Raising a lower bound with T1 and T2 operators, a few at a time: one C–H σ bond and one C–N σ bond of nitrosomethane with its C–N bond stretched to 1.95 Å

Nitrosomethane (CH₃NO, SMILES CN=O), with its C–N bond stretched from 1.44 to 1.95 Å. Bond lengths in Å: C–H6 1.09. We keep 4 electrons in 4 atom-centred combinations of RHF/6-31G* orbitals, and freeze the other 20. They are 1 = sp(C→H6), 2 = s(H6), 3 = sp(C→N), 4 = sp(N→C).

Let a_p and b_p remove an up and a down electron from orbital p, and E_pq = a_p†a_q + b_p†b_q. Then H = Σ h_pq E_pq + ½ Σ (pq|rs) (E_pq E_rs − δ_qr E_ps) is defined by these rounded integrals, with h_pq = h_qp and (pq|rs) = (qp|rs) = (rs|pq). Any others are set to zero. That can drop small repulsion integrals, apart from their mean field, which we add to h. With that and the rounding, this H is only a model of the active space. Energies are in millihartree.
h11 = −1812, h22 = −1447, h33 = −1732, h44 = −1529, h12 = −424, h13 = −118, h14 = −25, h23 = −1, h24 = −4, h34 = −212
(11|11) = 800, (11|22) = 497, (11|33) = 588, (11|44) = 290, (22|22) = 818, (22|33) = 358, (22|44) = 217, (33|33) = 637, (33|44) = 372, (44|44) = 802
(12|12) = 14, (13|13) = 59, (23|23) = 6, (34|34) = 10
(11|12) = 8, (11|13) = 10, (11|14) = 2, (11|23) = 2, (11|24) = −2, (11|34) = −7, (22|12) = 24, (22|13) = 4, (22|14) = 3, (22|23) = −22, (22|24) = −4, (33|12) = −13, (33|13) = 25, (33|14) = 2, (33|23) = 15, (33|34) = 10, (44|12) = −4, (44|13) = 25, (44|14) = −6, (44|23) = 11
(12|13) = 2, (12|23) = −3, (13|14) = −4, (13|34) = 6

E₀ is the lowest energy of this finite-basis H for N↑ = 2 up and N↓ = 2 down electrons. Write u_p = a_p†a_p and d_p = b_p†b_p for the occupations. ⟨H⟩ is linear in the moments, the expectation values of normal-ordered products, which make up the reduced density matrices (RDMs). As H is real, we can take the state to be real, so that a product and its adjoint have the same moment. We also average every state over exchanging up and down, so that ⟨d1⟩ = ⟨u1⟩ and so on. Minimizing ⟨H⟩ over all values of the moments that meet a chosen set of necessary conditions is a semidefinite program, and gives a lower bound (the variational 2-RDM method, or bootstrap).

The N-representability conditions that we impose are:
- Sum rules: ⟨(N↑ − 2)X⟩ = ⟨(N↓ − 2)X⟩ = 0, where X is 1, a_p†a_q or b_p†b_q.
- The square O†O has ⟨O†O⟩ ≥ 0 for every real combination O of the operators in a chosen basis, so that their moment matrix ⟨A†B⟩ is positive semidefinite. It has a block for each way of changing N↑ and N↓, up to exchanging them: a†a (with b†b and 1), a†b, aa, ba, a†a†, a†b†, a and a†. Complete blocks give the P (pair), Q (hole pair) and G (particle–hole) conditions.

For a cubic operator O, the three-body terms cancel in the anticommutator {O†, O} = O†O + OO†, which we take as its square. So ⟨{O†, O}⟩ ≥ 0 is one more condition on the same moments (Erdahl). Cubic operators in the basis get blocks of their own, with entries ⟨{A†, B}⟩. The blocks are a†aa (with b†ba) and b†aa, which if complete give the T2 condition, and aaa and baa, which give T1. As in the T2′ condition, block a†aa can also take linear operators L′ and L″, through ⟨(O + L′)†(O + L′) + (O + L″)(O + L″)†⟩ ≥ 0.

This H is small enough to diagonalize, so we do that first. To make a trial state, we take the main kets of the exact lowest state, and optimize and round their amplitudes. This trial state, which we don't normalize, gives an upper bound. In its kets, pq creates the singlet pair a_p†b_q† + a_q†b_p†, and pp creates a_p†b_p†.
ψ = 500|12 34⟩ + 464|11 34⟩ + 419|11 44⟩ + 406|12 44⟩ + 359|22 34⟩ + 272|22 44⟩ + 268|12 33⟩ + 237|11 33⟩ + 213|22 33⟩ − 51|11 24⟩ + 30|14 22⟩ − 26|11 23⟩ + 20|13 24⟩ − 20|24 33⟩ − 20|33 44⟩ + 16|13 22⟩ − 11|14 33⟩ + 7|23 44⟩
Its energy is U ≈ −5220.388, and its correlation energy, counted from the determinant of its most occupied natural orbitals, is 49. The orbitals hold 1.12, 0.89, 0.86 and 1.13 electrons. By the gap we mean U minus the lower bound, and by a gain or loss a rise or fall of the lower bound. We also use E₀ to judge our progress and decide when to stop.

We start with every linear and quadratic operator in the basis. The bound is then −5221.625.

At each step we look for single operators or small groups that would rule out the current minimizer, and shortlist them, mainly by cheap estimates that use ψ. We try each candidate by solving again, and keep the one that raises the bound most per operator. Those that we show or work through are picked afterwards: the winner, and a sample that favours large gains and violations. Choices are made before rounding, and ties or very near ties are broken arbitrarily. Gains, losses and computed bounds follow from the rounded gaps, so a very small gain or loss shows as zero. Moments, matrix entries, weights and other diagnostics are each rounded from unrounded values, so they can disagree in the last digits, or show as zero when small. Numbers are computed in floating point unless they are called proved. Proved bounds are rounded outwards, and the windows between them come from the printed numbers, as do percentages. By the minimizer we mean the optimal moments, taken near their analytic centre if they aren't unique.

The dual solution is a certificate: it writes ⟨H⟩ as the bound plus nonnegative terms, such as weighted squares. A term's slack is its value in ψ, so the slacks add up to the gap and show where the bound, or ψ, falls short. In a tight certificate, an operator's square can therefore have a large weight only if the operator nearly annihilates ψ. A certificate's split into squares isn't unique, so squares that we quote in different places can come from different splits. If a square averages to −v at the minimizer, forcing it up to zero should raise the bound by about kv²/2, where k is its stiffness. A new operator often gains more than that, since it allows other squares too. One extra solve gives the stiffness of every square: 1/k = gᵀ(∇²Φ)⁻¹g, where g is the gradient of that average with respect to the independent moments, and Φ = −μ Σ log det is the interior-point solver's barrier, summed over the blocks and scalar inequalities, at the central path's point with μ = gap/200.

Step 1. The gap is 1.237. We try 24 candidates, and show 7.
(a) The minimizer has ⟨u1d3⟩ = 0.2288 (0.2315 in ψ). For A = b3a2a1, B = b2a3a1 and C = b4a4a1,
⟨{A†, A}⟩ = 1 − ⟨u1⟩ − ⟨u2⟩ − ⟨u3⟩ + ⟨u1u2⟩ + ⟨u1d3⟩ + ⟨u2d3⟩ = 0.00028
⟨{A†, B}⟩ = ⟨a2†b3†b2a3⟩ = 0.0130, ⟨{B†, B}⟩ = 1 − ⟨u1⟩ − ⟨u2⟩ − ⟨u3⟩ + ⟨u1u3⟩ + ⟨u1d2⟩ + ⟨u2d3⟩ = 0.30
⟨{A†, C}⟩ = ⟨a2†b3†b4a4⟩ = −0.0078, ⟨{B†, C}⟩ = ⟨a2†b3†b4a4⟩ = −0.01, ⟨{C†, C}⟩ = 1 − ⟨u1⟩ − 2⟨u4⟩ + ⟨u1u4⟩ + ⟨u1d4⟩ + ⟨u4d4⟩ = 0.18
So O = A − 0.04B + 0.04C has ⟨{O†, O}⟩ = −0.00058, against 0.00024 in ψ.
Adding b3a2a1, b2a3a1 and b4a4a1 would give the enlarged matrix the lowest eigenvalue −0.00057, whose eigenvector's square has stiffness 1100000, which suggests a gain of 0.18. They gain 0.191, though none of them helps alone.
(b) The minimizer has ⟨a1†b3†b1a3⟩ = −0.013 (−0.008 in ψ; coefficient 118 in ⟨H⟩, counting every term with this moment). For A = b3†a4a3, B = b1†a4a1 and C = b4†a3a2,
⟨{A†, A}⟩ = ⟨u3⟩ + ⟨u3u4⟩ − ⟨u3d3⟩ − ⟨u3d4⟩ = 0.00028
⟨{A†, B}⟩ = −⟨a1†b3†b1a3⟩ = 0.0127, ⟨{B†, B}⟩ = ⟨u1⟩ + ⟨u1u4⟩ − ⟨u1d1⟩ − ⟨u1d4⟩ = 0.28
⟨{A†, C}⟩ = ⟨a2†b3†b4a4⟩ = −0.0078, ⟨{B†, C}⟩ = 0, ⟨{C†, C}⟩ = ⟨u4⟩ + ⟨u2u3⟩ − ⟨u2d4⟩ − ⟨u3d4⟩ = 0.18
So O = A − 0.05B + 0.04C has ⟨{O†, O}⟩ = −0.00063, against 0.00034 in ψ.
Adding b1†a4a1, b3†a4a3 and b4†a3a2 would give eigenvalue −0.00062 and stiffness 960000, so we expect 0.18. They gain 0.219, though none of them helps alone.
Gains from other candidates: b2†a4a2, b3†a4a3 and b4†a3a2 → 0.191; b3a2a1, b2a3a1 and b4a3a2 → 0.119; b3a2a1, b1a4a1 and b1a3a2 → 0.092; b3a2a1, b4a4a1 and b1a3a2 → 0.219; b3a2a1 and b1a3a2 → 0.035.
We keep b1†a4a1, b3†a4a3 and b4†a3a2. The new certificate has b1†a4a1 in the square of b3†a4a3 + 0.04 b4†a3a2 − 0.04 b1†a4a1, with weight 600, and its cross terms with b1†a4a1 supply 45 of the coefficient 118 of ⟨a1†b3†b1a3⟩ in ⟨H⟩.

Step 2. The gap is 1.018. We try 27 candidates, and show 8.
Slack in each block or other part of the certificate, leaving out any that rounds to zero: a†a 0.52, a†b 0.04, aa 0.03, ba 0.13, a†a† 0.03, a†b† 0.13, b†aa 0.14.
The off-diagonal moments that lower the minimizer's energy most, relative to ψ, are ⟨a1†b1†b3a3⟩ = −0.007 (−0.003 in ψ; coefficient 118 in ⟨H⟩), ⟨a1†b3†b1a3⟩ = −0.0105 (−0.0076 in ψ; coefficient 118 in ⟨H⟩) and ⟨u4a1†a3⟩ = 0.0035 (0.0067 in ψ; coefficient 100 in ⟨H⟩).
The minimizer has ⟨a1†b3†b1a3⟩ = −0.0105 (−0.0076 in ψ; coefficient 118 in ⟨H⟩). For A = b3†a4a3, B = b1†a4a1, C = b2†a3a1 and D = b4†a3a2,
⟨{A†, A}⟩ = ⟨u3⟩ + ⟨u3u4⟩ − ⟨u3d3⟩ − ⟨u3d4⟩ = 0.00073
⟨{A†, B}⟩ = −⟨a1†b3†b1a3⟩ = 0.01047, ⟨{B†, B}⟩ = ⟨u1⟩ + ⟨u1u4⟩ − ⟨u1d1⟩ − ⟨u1d4⟩ = 0.278
⟨{A†, C}⟩ = ⟨a1†b3†b2a4⟩ = −0.00590, ⟨{B†, C}⟩ = −⟨a1†b3†b4a2⟩ = −0.2110, ⟨{C†, C}⟩ = ⟨u2⟩ + ⟨u1u3⟩ − ⟨u1d2⟩ − ⟨u2d3⟩ = 0.189
⟨{A†, D}⟩ = ⟨a2†b3†b4a4⟩ = −0.0078, ⟨{B†, D}⟩ = 0, ⟨{C†, D}⟩ = −⟨a1†b4†b2a2⟩ = 0.009, ⟨{D†, D}⟩ = ⟨u4⟩ + ⟨u2u3⟩ − ⟨u2d4⟩ − ⟨u3d4⟩ = 0.185
So O = A − 0.1B − 0.08C + 0.05D has ⟨{O†, O}⟩ = −0.00020, against 0.00016 in ψ.
Adding b2†a3a1 would give eigenvalue −0.00021 and stiffness 4000000, so we expect 0.088. It gains 0.094.
Other candidates:
add | lowest eigenvector of the enlarged matrix | eigenvalue −v | eigenvector's square in ψ | k | kv²/2 | gain
b1†a2a1 | 0.9 b3†a4a3 − 0.4 b1†a2a1 − 0.05 b1†a4a1 + 0.04 b4†a3a2 | −0.00010 | 0.00019 | 7200000 | 0.036 | 0.050
b1†a3a2, b1†a4a2, b3†a2a1 | 0.7 b3†a4a3 − 0.6 b3†a2a1 − 0.2 b1†a4a1 + 0.1 b1†a3a2 + … | −0.0010 | 0.00036 | 610000 | 0.31 | 0.369
b2†a2a1 | 0.9 b3†a4a3 + 0.4 b2†a2a1 − 0.06 b1†a4a1 + 0.03 b4†a3a2 | −0.00013 | 0.00010 | 9900000 | 0.084 | 0.071
b2†a3a2, b4†a2a1 | 0.8 b3†a4a3 + 0.7 b4†a2a1 + 0.05 b4†a3a2 − 0.04 b1†a4a1 + … | −0.00035 | 0.00019 | 2400000 | 0.15 | 0.178
b2†a4a2 | 0.6 b3†a4a3 − 0.6 b1†a4a1 − 0.5 b2†a4a2 + 0.05 b4†a3a2 | −0.00029 | 0.00032 | 140000 | 0.006 | 0.017
b3†a2a1 | 0.8 b3†a4a3 − 0.5 b3†a2a1 + 0.07 b4†a3a2 − 0.05 b1†a4a1 | −0.00035 | 0.00032 | 1200000 | 0.074 | 0.115
b4†a3a1 | b3†a4a3 − 0.04 b1†a4a1 + 0.03 b4†a3a2 − 0.03 b4†a3a1 | −0.00012 | 0.00018 | 4800000 | 0.035 | 0.049
We keep b1†a3a2, b1†a4a2 and b3†a2a1.

Step 3. The gap is 0.649. We try 22 candidates, and show 6.
Terms with most slack, taking at most one from each block: the square of u2 + d2 − 0.8 u4 − 0.8 d4 + … with weight 155 has 0.16; the square of b3†a4a3 − 0.64 b3†a2a1 − 0.13 b1†a4a1 + 0.11 b1†a3a2 + … with weight 465 has 0.07; the square of a1†b1† + 0.72 a3†b3† + 0.5 a1†b2† + 0.5 a2†b1† + … with weight 81 has 0.05.
The minimizer has ⟨u1d4⟩ = 0.3289 (0.3259 in ψ) and ⟨a1†b2†b4a3⟩ = 0.0062 (0.0037 in ψ; coefficient 0 in ⟨H⟩). For A = b1†a4a1, B = b2†a4a2, C = b3†a2a1 and D = b4†a3a2,
⟨{A†, A}⟩ = ⟨u1⟩ + ⟨u1u4⟩ − ⟨u1d1⟩ − ⟨u1d4⟩ = 0.27818
⟨{A†, B}⟩ = −⟨a1†b2†b1a2⟩ = −0.28885, ⟨{B†, B}⟩ = ⟨u2⟩ + ⟨u2u4⟩ − ⟨u2d2⟩ − ⟨u2d4⟩ = 0.30000
⟨{A†, C}⟩ = −⟨a1†b2†b4a3⟩ = −0.00620, ⟨{B†, C}⟩ = ⟨a1†b2†b3a4⟩ = 0.00662, ⟨{C†, C}⟩ = ⟨u3⟩ + ⟨u1u2⟩ − ⟨u1d3⟩ − ⟨u2d3⟩ = 0.0018
⟨{A†, D}⟩ = 0, ⟨{B†, D}⟩ = −⟨a2†b3†b4a4⟩ = 0.0075, ⟨{C†, D}⟩ = ⟨a1†b4†b3a3⟩ = 0.0130, ⟨{D†, D}⟩ = ⟨u4⟩ + ⟨u2u3⟩ − ⟨u2d4⟩ − ⟨u3d4⟩ = 0.186
So O = A + 0.96B + 0.3C − 0.06D has ⟨{O†, O}⟩ = −0.00034, against 0.00019 in ψ.
Adding b2†a4a2 would give eigenvalue −0.00043 and stiffness 480000, so we expect 0.044. It gains 0.091.
Other candidates:
add | eigenvector | −v | in ψ | k | kv²/2 | gain
b3†a3a1 | 0.9 b3†a2a1 − 0.5 b3†a4a3 + 0.1 b1†a4a1 + 0.1 b3†a3a1 + … | −0.00033 | 0.00024 | 950000 | 0.052 | 0.096
b3†a3a2 | b3†a2a1 − 0.2 b3†a4a3 − 0.09 b4†a3a2 + 0.05 b3†a3a2 + … | −0.00040 | 0.00014 | 1100000 | 0.088 | 0.097
b3†a4a2 | b3†a2a1 − 0.2 b3†a4a3 + 0.2 b3†a4a2 + 0.1 b1†a4a1 + … | −0.00059 | 0.00014 | 610000 | 0.11 | 0.137
b4†a2a1 | 0.8 b4†a2a1 + 0.6 b3†a2a1 − 0.2 b3†a4a3 − 0.1 b1†a3a2 + … | −0.00044 | 0.00014 | 400000 | 0.039 | 0.058
b4†a4a1 | 0.9 b3†a2a1 − 0.4 b3†a4a3 − 0.1 b4†a4a1 + 0.1 b1†a4a1 + … | −0.00037 | 0.00026 | 670000 | 0.046 | 0.089
We keep b3†a4a2, which takes two electrons from s(H6) and sp(N→C) and puts one into sp(C→N). To see why b3†a2a1 and b3†a4a2 go together, note that b3†a2a1|11 24⟩ = b3†a4a2|12 44⟩. These kets have amplitudes −51 and 406 in ψ, so they cancel in b3†a2a1 + 0.13 b3†a4a2. Its square averages to 0.00045 in ψ, against 0.0018 for b3†a2a1 alone. The new certificate has b3†a4a2 in the square of b3†a2a1 − 0.31 b3†a4a3 + 0.14 b3†a4a2 − 0.06 b1†a3a2 + …, with weight 407, and its cross terms with b3†a4a2 supply 7.1 of the coefficient 24 of ⟨a1†b4†b3a3⟩ in ⟨H⟩.

Step 4. The gap is 0.512. We try 23 candidates, and show 7.
Slack by part: a†a 0.26, a†b 0.03, aa 0.03, ba 0.03, a†a† 0.03, a†b† 0.08, b†aa 0.05.
The minimizer has ⟨u1d4⟩ = 0.3279 (0.3259 in ψ). For A = b1†a4a1, B = b2†a4a2, C = b3†a2a1 and D = b4†a3a2,
⟨{A†, A}⟩ = ⟨u1⟩ + ⟨u1u4⟩ − ⟨u1d1⟩ − ⟨u1d4⟩ = 0.27901
⟨{A†, B}⟩ = −⟨a1†b2†b1a2⟩ = −0.288744, ⟨{B†, B}⟩ = ⟨u2⟩ + ⟨u2u4⟩ − ⟨u2d2⟩ − ⟨u2d4⟩ = 0.29908
⟨{A†, C}⟩ = −⟨a1†b2†b4a3⟩ = −0.00436, ⟨{B†, C}⟩ = ⟨a1†b2†b3a4⟩ = 0.00469, ⟨{C†, C}⟩ = ⟨u3⟩ + ⟨u1u2⟩ − ⟨u1d3⟩ − ⟨u2d3⟩ = 0.00177
⟨{A†, D}⟩ = 0, ⟨{B†, D}⟩ = −⟨a2†b3†b4a4⟩ = 0.00717, ⟨{C†, D}⟩ = ⟨a1†b4†b3a3⟩ = 0.0134, ⟨{D†, D}⟩ = ⟨u4⟩ + ⟨u2u3⟩ − ⟨u2d4⟩ − ⟨u3d4⟩ = 0.186
So O = A + 0.96B + 0.4C − 0.07D has ⟨{O†, O}⟩ = −0.00015, against 0.00021 in ψ.
Adding b2†a4a2 would give eigenvalue −0.00029 and stiffness 240000, so we expect 0.010. It gains 0.041.
Other candidates:
add | eigenvector | −v | in ψ | k | kv²/2 | gain
b2†a2a1 | 0.7 b3†a4a3 + 0.6 b3†a2a1 + 0.3 b2†a2a1 + 0.1 b3†a4a2 + … | −0.000060 | 0.000030 | 1900000 | 0.003 | 0.010
b3†a3a1, b3†a3a2 | 0.6 b4†a3a2 − 0.6 b3†a2a1 + 0.3 b3†a4a2 − 0.3 b3†a4a3 + … | −0.00053 | 0.000021 | 300000 | 0.042 | 0.085
b3†a3a1, b4†a4a2 | 0.7 b4†a3a2 − 0.5 b3†a2a1 + 0.3 b3†a4a2 − 0.3 b3†a4a3 + … | −0.00044 | 0.000031 | 350000 | 0.034 | 0.083
b3†a4a1 | 0.8 b3†a2a1 − 0.5 b3†a4a3 − 0.2 b4†a3a2 + 0.09 b3†a4a1 + … | −0.000091 | 0.00011 | 560000 | 0.002 | 0.007
b4†a2a1 | 0.9 b4†a2a1 − 0.4 b3†a2a1 − 0.2 b3†a4a3 − 0.2 b3†a4a2 + … | −0.00020 | 0.000049 | 1000000 | 0.020 | 0.036
b4†a4a2 | 0.8 b3†a2a1 − 0.4 b3†a4a3 − 0.3 b4†a3a2 − 0.09 b4†a4a2 + … | −0.00014 | 0.00012 | 280000 | 0.003 | 0.009
We keep b3†a3a1 and b3†a3a2. Note that (b4†a3a2)†|11 44⟩ = −(b3†a3a1)†|12 34⟩. These kets have amplitudes 419 and 500 in ψ, so they cancel in the adjoint of b4†a3a2 + 0.84 b3†a3a1. Its square averages to 0.028 in ψ, against 0.18 for b4†a3a2 alone. The new certificate has b3†a3a1 in the square of b3†a4a3 + 0.91 b3†a2a1 − 0.73 b4†a3a2 − 0.26 b3†a3a1 + 0.23 b3†a3a2 + …, with weight 103, and its cross terms with b3†a3a1 supply −13 of the coefficient −52 of ⟨u3a1†a2⟩ in ⟨H⟩.

Step 5. The gap is 0.427. We try 22 candidates, and show 9.
add | eigenvector | −v | in ψ | k | kv²/2 | gain
b1†a2a1 | 0.6 b4†a3a2 − 0.5 b1†a2a1 + 0.4 b3†a4a2 − 0.3 b3†a2a1 + … | −0.00018 | 0.000058 | 250000 | 0.004 | 0.008
b1†a3a1, b2†a4a1 | 0.6 b3†a4a3 − 0.5 b2†a4a1 − 0.4 b1†a4a2 − 0.3 b3†a2a1 + … | −0.00039 | 0.000023 | 170000 | 0.013 | 0.023
b2†a4a1 | 0.9 b3†a4a3 − 0.3 b2†a4a1 − 0.3 b1†a4a2 − 0.2 b3†a2a1 + … | −0.00023 | 0.000093 | 280000 | 0.007 | 0.015
b2†a4a1, b2†a3a2 | 0.6 b2†a4a1 − 0.5 b3†a4a3 + 0.5 b1†a4a2 + 0.3 b3†a2a1 + … | −0.00044 | 0.000040 | 190000 | 0.018 | 0.043
b2†a4a2 | 0.6 b1†a4a1 + 0.5 b2†a4a2 − 0.5 b3†a4a3 + 0.3 b3†a2a1 + … | −0.00041 | 0.000045 | 220000 | 0.018 | 0.066
b2†a4a3 | 0.8 b2†a4a3 + 0.4 b4†a3a2 + 0.4 b3†a4a2 − 0.1 b3†a3a2 + … | −0.00019 | 0.000054 | 190000 | 0.003 | 0.016
b3†a4a1 | 0.7 b3†a2a1 − 0.6 b4†a3a2 − 0.3 b3†a4a2 + 0.08 b3†a4a1 + … | −0.000016 | 0.000012 | 3900000 | <0.001 | 0.002
b4†a2a1 | 0.8 b4†a2a1 − 0.6 b3†a2a1 − 0.09 b3†a4a2 − 0.08 b3†a4a3 + … | −0.00032 | 0.000019 | 1200000 | 0.061 | 0.071
b4†a4a1 | 0.6 b4†a3a2 − 0.6 b4†a4a1 − 0.3 b3†a3a1 + 0.3 b3†a4a2 + … | −0.00048 | 0.000042 | 110000 | 0.013 | 0.034
We keep b4†a2a1, which takes two electrons from sp(C→H6) and s(H6) and puts one into sp(N→C). The new certificate has b4†a2a1 in the square of b4†a2a1 − 0.96 b3†a4a3 − 0.34 b3†a2a1 − 0.14 b3†a4a2 + …, with weight 385, and its cross terms with b4†a2a1 supply −261 of the coefficient −848 of ⟨a3†a4⟩ in ⟨H⟩.

Step 6. The gap is 0.356. We try 22 candidates, and show 9.
Terms with most slack: the square of u4 + d4 − 0.43 a4†a3 − 1.02 + … with weight 170 has 0.07; the square of b3a3 + 0.93 b1a1 − 0.48 b2a1 − 0.48 b1a2 + … with weight 44 has 0.032.
(a) The minimizer has ⟨a1†a4†a3a2⟩ = 0.2329 (0.2311 in ψ; coefficient 0 in ⟨H⟩) and ⟨a1†b3†b4a2⟩ = 0.2111 (0.2129 in ψ; coefficient 0 in ⟨H⟩). For A = b4†a3a2, B = b3†a4a2, C = b4†a4a1 and D = b3†a3a2,
⟨{A†, A}⟩ = ⟨u4⟩ + ⟨u2u3⟩ − ⟨u2d4⟩ − ⟨u3d4⟩ = 0.18570
⟨{A†, B}⟩ = −⟨a3†b3†b4a4⟩ = −0.15073, ⟨{B†, B}⟩ = ⟨u3⟩ + ⟨u2u4⟩ − ⟨u2d3⟩ − ⟨u3d4⟩ = 0.1462
⟨{A†, C}⟩ = ⟨a1†a4†a3a2⟩ = 0.23292, ⟨{B†, C}⟩ = −⟨a1†b3†b4a2⟩ = −0.2111, ⟨{C†, C}⟩ = ⟨u4⟩ + ⟨u1u4⟩ − ⟨u1d4⟩ − ⟨u4d4⟩ = 0.3243
⟨{A†, D}⟩ = ⟨a3†a4⟩ − ⟨d2a3†a4⟩ − ⟨d3a3†a4⟩ = 0.0742, ⟨{B†, D}⟩ = ⟨u2a3†a4⟩ − ⟨d3a3†a4⟩ = 0.0214, ⟨{C†, D}⟩ = 0, ⟨{D†, D}⟩ = ⟨u3⟩ + ⟨u2u3⟩ − ⟨u2d3⟩ − ⟨u3d3⟩ = 0.3231
So O = A + 0.5B − 0.4C − 0.26D has ⟨{O†, O}⟩ = −0.00079, against 0.00035 in ψ.
Adding b4†a4a1 would give eigenvalue −0.0012 and stiffness 270000, so we expect 0.19. It gains 0.098.
(b) The minimizer has ⟨u1d3⟩ = 0.2303 (0.2315 in ψ). For A = b1a3a2, B = b2a3a1 and C = b4a4a1,
⟨{A†, A}⟩ = 1 − ⟨u1⟩ − ⟨u2⟩ − ⟨u3⟩ + ⟨u1d2⟩ + ⟨u1d3⟩ + ⟨u2u3⟩ = 0.27996
⟨{A†, B}⟩ = ⟨a1†b2†b1a2⟩ = 0.288831, ⟨{B†, B}⟩ = 1 − ⟨u1⟩ − ⟨u2⟩ − ⟨u3⟩ + ⟨u1u3⟩ + ⟨u1d2⟩ + ⟨u2d3⟩ = 0.29815
⟨{A†, C}⟩ = 0, ⟨{B†, C}⟩ = ⟨a2†b3†b4a4⟩ = −0.0073, ⟨{C†, C}⟩ = 1 − ⟨u1⟩ − 2⟨u4⟩ + ⟨u1u4⟩ + ⟨u1d4⟩ + ⟨u4d4⟩ = 0.186
So O = A − 0.97B − 0.04C has ⟨{O†, O}⟩ = −0.00011, against 0.00019 in ψ.
Adding b2a3a1, b4a4a1 and b1a3a2 would give eigenvalue −0.000056 and stiffness 1100000, so we expect 0.002. They gain 0.002, though none of them helps alone.
Gains from other candidates: b1†a2a1 → 0.011; b1†a3a1 → 0.019; b2†a3a1 → 0.004; b2†a4a1 → 0.012; b2†a4a2 → 0.082; b2†a4a3 → 0.043; b4†a4a2 → 0.034.
We keep b4†a4a1, which takes two electrons from sp(C→H6) and sp(N→C) and puts one into sp(N→C). Note that b4†a4a1|12 34⟩ = −b3†a3a1|12 34⟩ and b4†a4a1|13 24⟩ = b3†a3a1|12 34⟩. In ψ, |12 34⟩ and |13 24⟩ have amplitudes 500 and 20, so they cancel in b4†a4a1 + 0.96 b3†a3a1. Its square averages to 0.0017 in ψ, against 0.33 for b4†a4a1 alone. The new certificate has b4†a4a1 in the square of b4†a4a1 − 0.91 b4†a3a2 + 0.65 b3†a3a1 − 0.47 b3†a4a2 + …, with weight 67.

Step 7. The gap is 0.258. We try 22 candidates, and show 8.
Slack by part: a†a 0.106, a†b 0.028, aa 0.014, ba 0.038, a†a† 0.014, a†b† 0.035, b†aa 0.023.
Terms with most slack: the square of u2 + d2 + 0.61 a1†a2 − 1.03 + … with weight 275 has 0.05; the square of b1a1 + 0.77 b3a3 − 0.48 b2a1 − 0.48 b1a2 + … with weight 46 has 0.031.
add | eigenvector | −v | in ψ | k | kv²/2 | gain
b1†a4a3 | 0.7 b1†a4a3 + 0.5 b3†a4a3 + 0.4 b4†a3a2 + 0.2 b3†a4a2 + … | −0.00020 | 0.000025 | 650000 | 0.013 | 0.020
b2†a2a1 | 0.7 b2†a2a1 + 0.4 b3†a2a1 − 0.3 b4†a4a1 − 0.3 b4†a3a2 + … | −0.00035 | 0.000056 | 370000 | 0.023 | 0.055
b2†a3a1 | 0.6 b3†a4a3 − 0.5 b3†a2a1 + 0.4 b4†a2a1 − 0.3 b2†a3a1 + … | −0.00015 | 0.000059 | 1300000 | 0.015 | 0.026
b2†a3a2 | 0.8 b4†a2a1 + 0.3 b4†a4a1 + 0.3 b3†a4a3 − 0.06 b2†a3a2 + … | −0.00012 | 0.000034 | 4200000 | 0.030 | 0.042
b2†a4a2 | 0.6 b1†a4a1 + 0.5 b2†a4a2 − 0.5 b3†a4a3 + 0.2 b3†a2a1 + … | −0.00035 | 0.000010 | 370000 | 0.023 | 0.032
b2†a4a3 | 0.7 b2†a4a3 − 0.6 b3†a4a3 + 0.3 b4†a4a1 + 0.2 b4†a2a1 + … | −0.00023 | 0.000027 | 1100000 | 0.029 | 0.057
b4†a3a1 | 0.7 b4†a3a2 + 0.4 b3†a4a2 − 0.4 b4†a2a1 + 0.2 b4†a3a1 + … | −0.00037 | 0.00024 | 310000 | 0.021 | 0.040
b2a3a1, b1a3a2, b4a4a2 | 0.7 b1a3a2 − 0.7 b2a3a1 − 0.03 b4a4a2 | −0.000029 | 0.00015 | 1400000 | 0.001 | 0.000
We keep b2†a4a3, which takes two electrons from sp(C→N) and sp(N→C) and puts one into s(H6). The new certificate has b2†a4a3 in the square of b2†a4a3 − 0.59 b3†a2a1 + 0.54 b4†a2a1 + 0.41 b4†a4a1 + …, with weight 257.

Step 8. The gap is 0.201. We try 22 candidates, and show 10.
add | eigenvector | −v | in ψ | k | kv²/2 | gain
b1†a2a1 | 0.5 b1†a2a1 − 0.5 b4†a3a2 − 0.5 b4†a2a1 − 0.4 b3†a4a2 + … | −0.00011 | 0.000036 | 510000 | 0.003 | 0.008
b1†a3a1 | 0.6 b4†a2a1 + 0.5 b3†a4a3 − 0.4 b4†a3a2 + 0.04 b1†a3a1 + … | −0.000028 | 0.000028 | 7200000 | 0.003 | 0.004
b1†a4a3 | 0.7 b1†a4a3 + 0.5 b2†a4a3 + 0.3 b4†a3a2 + 0.2 b3†a4a2 + … | −0.00024 | 0.000007 | 800000 | 0.023 | 0.027
b2†a2a1 | 0.7 b2†a2a1 − 0.4 b3†a4a2 − 0.3 b4†a4a1 − 0.3 b4†a3a2 + … | −0.00028 | 0.000043 | 420000 | 0.016 | 0.037
b2†a3a1 | 0.5 b3†a2a1 − 0.5 b3†a4a3 − 0.4 b4†a2a1 + 0.3 b2†a3a1 + … | −0.00021 | 0.000086 | 850000 | 0.019 | 0.031
b2†a3a1, b2†a3a2 | 0.6 b3†a2a1 + 0.5 b1†a3a2 + 0.5 b2†a3a1 − 0.3 b3†a4a3 + … | −0.00037 | 0.000013 | 740000 | 0.051 | 0.067
b2†a4a1 | 0.5 b4†a2a1 + 0.5 b3†a4a3 − 0.4 b2†a4a3 − 0.4 b2†a4a1 + … | −0.00019 | 0.000069 | 570000 | 0.010 | 0.012
b3†a4a1 | 0.6 b4†a3a2 + 0.5 b3†a4a2 + 0.3 b2†a4a3 − 0.3 b3†a4a1 + … | −0.00022 | 0.000091 | 890000 | 0.022 | 0.030
b4†a3a1 | 0.7 b4†a3a2 + 0.5 b3†a4a2 + 0.3 b2†a4a3 + 0.2 b4†a3a1 + … | −0.00024 | 0.00012 | 820000 | 0.024 | 0.039
b4a2a1, b2a3a1, b1a3a2 | 0.7 b1a3a2 − 0.7 b2a3a1 + 0.3 b4a2a1 | −0.000045 | 0.00015 | 1000000 | 0.001 | 0.001
We keep b4†a3a1, which takes two electrons from sp(C→H6) and sp(C→N) and puts one into sp(N→C).

Step 9. The gap is 0.162. We try 18 candidates, and show 7.
Slack by part: a†a 0.057, a†b 0.039, aa 0.003, ba 0.011, a†a† 0.003, a†b† 0.031, b†aa 0.018.
Terms with most slack: the square of u2 + d2 − 0.93 u1 − 0.93 d1 + … with weight 142 has 0.039; the square of a3†b4 + 0.8 a1†b2 − 0.6 a3†b3 + 0.43 a2†b1 + … with weight 47 has 0.022; the square of a3†b4† − a4†b3† + 0.69 a1†b2† − 0.69 a2†b1† + … with weight 56 has 0.014.
add | eigenvector | −v | in ψ | k | kv²/2 | gain
b1†a2a1 | 0.7 b1†a2a1 − 0.5 b4†a2a1 − 0.4 b3†a2a1 + 0.2 b2†a4a3 + … | −0.00017 | 0.000010 | 490000 | 0.007 | 0.014
b1†a4a3, b2†a2a1, b3†a4a1 | 0.6 b1†a4a3 − 0.5 b3†a4a1 − 0.4 b2†a2a1 − 0.4 b4†a3a1 + … | −0.00038 | 0.000059 | 390000 | 0.028 | 0.059
b1†a4a3, b3†a4a1 | 0.7 b1†a4a3 − 0.5 b3†a4a1 − 0.4 b4†a3a1 + 0.2 b2†a4a3 + … | −0.00032 | 0.000026 | 450000 | 0.023 | 0.038
b2†a2a1 | 0.7 b2†a2a1 − 0.4 b3†a4a2 − 0.4 b4†a3a2 − 0.2 b4†a4a1 + … | −0.00024 | 0.000037 | 810000 | 0.023 | 0.035
b2†a3a1 | 0.5 b3†a4a3 − 0.5 b3†a2a1 + 0.4 b4†a2a1 − 0.3 b2†a3a1 + … | −0.00023 | 0.000074 | 930000 | 0.025 | 0.033
b2†a4a2 | 0.6 b1†a4a1 − 0.5 b3†a4a3 + 0.5 b2†a4a2 + 0.2 b3†a3a1 + … | −0.00012 | 0.000008 | 470000 | 0.003 | 0.014
b4†a4a3 | 0.5 b3†a4a3 + 0.5 b4†a4a3 − 0.4 b4†a3a2 + 0.3 b4†a4a1 + … | −0.000047 | 0.0000062 | 840000 | 0.001 | 0.009
We keep b2†a2a1, which takes two electrons from sp(C→H6) and s(H6) and puts one into s(H6).

Step 10. The gap is 0.127. We try 13 candidates, and show 6.
add | eigenvector | −v | in ψ | k | kv²/2 | gain
b1†a4a3 | 0.8 b1†a4a3 + 0.4 b4†a3a2 + 0.4 b2†a4a3 + 0.2 b3†a4a2 + … | −0.00020 | 0.000011 | 600000 | 0.012 | 0.020
b2†a3a1 | 0.6 b2†a2a1 − 0.4 b4†a4a1 − 0.4 b4†a2a1 + 0.3 b2†a3a1 + … | −0.00022 | 0.000033 | 590000 | 0.014 | 0.019
b2†a3a1, b2†a3a2, b4†a4a3 | 0.5 b1†a3a2 + 0.5 b2†a3a1 − 0.5 b4†a4a3 − 0.3 b2†a4a3 + … | −0.00038 | 0.000008 | 140000 | 0.010 | 0.039
b2†a4a1 | 0.5 b2†a2a1 − 0.4 b4†a2a1 + 0.4 b2†a4a1 + 0.3 b1†a4a2 + … | −0.00028 | 0.000014 | 400000 | 0.016 | 0.013
b2†a3a2 | 0.6 b2†a2a1 − 0.5 b4†a4a1 − 0.4 b4†a2a1 + 0.07 b2†a3a2 + … | −0.00014 | 0.000010 | 1800000 | 0.018 | 0.014
b2†a4a2 | 0.6 b1†a4a1 + 0.5 b2†a4a2 + 0.3 b2†a4a3 + 0.3 b3†a3a1 + … | −0.00010 | 0.000004 | 1800000 | 0.009 | 0.012
We keep b1†a4a3, which takes two electrons from sp(C→N) and sp(N→C) and puts one into sp(C→H6). Note that (b1†a4a3)†|11 24⟩ = −(b1†a4a2)†|11 34⟩. These kets have amplitudes −51 and 464 in ψ, so they cancel in the adjoint of b1†a4a3 − 0.11 b1†a4a2. Its square averages to 0.00054 in ψ, against 0.0017 for b1†a4a3 alone. The new certificate has b1†a4a3 in the square of b1†a4a3 − 0.35 b2†a2a1 + 0.27 b2†a4a3 − 0.08 b1†a4a2 + …, with weight 277.

Step 11. The gap is 0.107. We try 12 candidates, and show 9.
Terms with most slack: the square of u2 + d2 + 0.79 a1†a2 + 0.79 b1†b2 + … with weight 205 has 0.033; the square of a4†b4† + 0.78 a3†b3† + 0.6 a3†b4† + 0.6 a4†b3† + … with weight 252 has 0.013.
add | eigenvector | −v | in ψ | k | kv²/2 | gain
b1†a2a1 | 0.7 b1†a2a1 − 0.4 b4†a3a2 − 0.4 b4†a2a1 − 0.3 b3†a4a2 + … | −0.00017 | 0.000008 | 170000 | 0.002 | 0.009
b1†a3a1 | 0.6 b2†a2a1 − 0.5 b4†a4a1 − 0.4 b1†a4a3 − 0.06 b1†a3a1 + … | −0.000074 | 0.0000043 | 2600000 | 0.007 | 0.009
b2†a3a1 | 0.6 b2†a2a1 − 0.5 b4†a4a1 − 0.4 b4†a2a1 + 0.3 b2†a3a1 + … | −0.00010 | 0.000015 | 1100000 | 0.006 | 0.010
b2†a4a1 | 0.5 b2†a2a1 − 0.4 b3†a4a3 + 0.4 b2†a4a1 + 0.3 b1†a4a2 + … | −0.00017 | 0.000007 | 550000 | 0.008 | 0.009
b2†a3a2 | 0.6 b2†a2a1 − 0.4 b4†a4a1 − 0.4 b1†a4a3 + 0.06 b2†a3a2 + … | −0.000072 | 0.0000045 | 2300000 | 0.006 | 0.008
b2†a4a2 | 0.6 b1†a4a1 + 0.5 b2†a4a2 + 0.3 b3†a3a1 + 0.3 b4†a4a1 + … | −0.000072 | 0.0000030 | 2200000 | 0.006 | 0.008
b3†a4a1 | 0.6 b3†a4a1 − 0.5 b1†a4a3 + 0.5 b3†a2a1 + 0.4 b4†a3a1 + … | −0.00010 | 0.000009 | 490000 | 0.002 | 0.004
b4†a4a2 | 0.5 b3†a3a2 + 0.5 b4†a4a2 − 0.5 b4†a2a1 + 0.3 b4†a3a2 + … | −0.00010 | 0.000003 | 1300000 | 0.007 | 0.014
b4†a4a3 | 0.6 b1†a4a3 + 0.6 b4†a4a3 − 0.3 b2†a2a1 + 0.2 b4†a3a2 + … | −0.00012 | 0.000013 | 830000 | 0.006 | 0.007
We keep b4†a4a2, which takes two electrons from s(H6) and sp(N→C) and puts one into sp(N→C). Note that (b3†a3a2)†|12 34⟩ = −(b4†a4a2)†|12 34⟩ and (b3†a3a2)†|13 24⟩ = (b4†a4a2)†|12 34⟩. In ψ, |12 34⟩ and |13 24⟩ have amplitudes 500 and 20, so they cancel in the adjoint of b3†a3a2 + 0.96 b4†a4a2. Its square averages to 0.0007 in ψ, against 0.32 for b3†a3a2 alone. The new certificate has b4†a4a2 in the square of b3†a3a2 + 0.9 b4†a4a2 − 0.66 b4†a2a1 + 0.47 b2†a4a3 + …, with weight 94.

With 16 operators added, the bound is −5220.481 and the gap is 0.093. We stop here, because little is left to gain in this way.

To judge what completing one block would gain, we can add up kv²/2 over the negative eigenvectors that it would have at the last minimizer:
block | lowest eigenvalue | Σ kv²/2 | gain
a†aa | −0.00047 | 0.17 | 0.074
b†aa | −0.00023 | 0.037 | 0.037
aaa | 0 | 0 | 0.000
baa | −0.00023 | 0.037 | 0.037
Completing every cubic block would leave a gap of 0.019.

The sum-of-squares certificate for the conditions that we chose, rounded to rational numbers and verified in exact arithmetic, proves E₀ ≥ −5220.482. These are some of its main squares:
weight | operator | slack
257 | u2 + 0.95 a1†a2 − 0.77 u1 − 0.71 a2†a1 + … | 0.028
234 | b1†b2 + 0.89 d2 − 0.76 d1 − 0.72 b2†b1 + … | 0.013
387 | b4†a3a2 + 0.68 b3†a4a2 − 0.19 b3†a3a2 − 0.14 b4†a4a1 + … | 0.001
258 | b1†a4a3 + 0.38 b2†a4a3 − 0.31 b2†a2a1 − 0.23 b3†a3a2 + … | 0.004
129 | b2†a4a3 − 0.7 b2†a2a1 − 0.45 b4†a2a1 + 0.41 b3†a3a2 + … | 0.002
75 | b3†a3a2 + 0.85 b4†a4a2 − 0.69 b4†a2a1 − 0.45 b4†a4a1 + … | 0.0002
The operator b1†b2 − 0.9 d1 takes an electron from the antibonding combination of s(H6) and sp(C→H6), φ2 − 0.9φ1 (where φ_p is orbital p), which holds only 0.010 down electrons. So its square averages to only 0.017 in ψ, against 0.44 for b1†b2 alone.

With the trial state, we have proved −5220.482 ≤ E₀ ≤ −5220.388, a window of 0.094, or 0.19% of ψ's correlation energy. Our earlier diagonalization gave E₀ ≈ −5220.407, so the lower bound is off by 0.075 and the upper by 0.019.